The lowest P° level of four bosons on a centre of charge 29, by a homotopy in the repulsion

Four identical spinless bosons of unit mass and charge −1 move around a fixed charge Z = 29. In the continuum and in atomic units, H = Σᵢ(pᵢ²/2 − 29/rᵢ) + Σᵢ<ⱼ 1/rᵢⱼ. The sector P° has L = 1 and odd parity, with multiplets at E₁ ≤ E₂ ≤ …. Enclose E₁, starting from the fact that E₃ and the levels below it are at least what they would be without repulsion.

Bounds on energies are rounded outwards (lower ones down, upper ones up). Gaps and distances come from the printed numbers.

In lengths 1/Z, H/Z² = H₀ + λV, where H₀ is hydrogenic, V is the repulsion and λ = 1/Z. As V ≥ 0, each level eₖ(λ) rises with λ, so a lower bound proved at one λ holds at all larger ones. Near λ = 0:
k | configuration | eₖ(0) | slope
1 | 1s³2p | −13/8 ≥ −1.62500 | 2.6546
2 | 1s³3p | −14/9 ≥ −1.55556 | 2.2151
3 | 1s³4p | −49/32 ≥ −1.53125 | 2.0651

Temple's inequality needs a lower bound on e₂ above the trial energy. To first order, e₁ passes e₂(0) at Z = 2.6546/0.06944 = 38.2. So we start higher, from ρ = e₃(0), and raise λ, if there's room, until the level beneath has nearly reached ρ. The Lehmann–Goerisch method, in ball arithmetic, then bounds all levels under ρ from below, and the best bound so far on the top one is the next ρ. The trial functions are sums of Gaussians exp(−Σ aᵢⱼ rᵢ·rⱼ) times one component of a vector u, with u linear in the rᵢ, projected on P°.

1. λ = 0.0106, with ρ = −1.53125 ≤ e₃. First order would put e₂ at −1.5321. With 280 Gaussians (380 s) the Ritz values are −1.59710 and −1.53222, and the lower bounds −1.59711 and −1.53282. The top Ritz value is 0.00097 below ρ, and the new bound on e₂ is 0.00060 below that.

So E₂ ≥ −1.53282Z² for every Z ≤ 94.3. The chain has kept 94% of the distance from e₂(0) to e₃(0). With this ρ, one vector of 240 Gaussians, reoptimized for each Z, gives the following, where gaps are relative to the upper bound's rise above e₁(0).
Z | e₁ ≤ | distance below ρ | e₁ ≥ | gap
28 | −1.532910 | 0.000090 | −1.536313 | 3.7%
29 | −1.535995 | 0.003175 | −1.536091 | 0.11%
30 | −1.538881 | 0.006061 | −1.538931 | 0.058%
32 | −1.544125 | 0.011305 | −1.544151 | 0.032%

For Z = 29, multiplying by 841 gives −1291.8526 ≤ E₁ ≤ −1291.7717 and E₂ − E₁ ≥ 2.6. The bare e₂(0) would have been 0.020 too low. No such chain can start above H₀'s continuum, which is no higher than −3/2 in this sector. To first order e₁ gets there at Z = 21.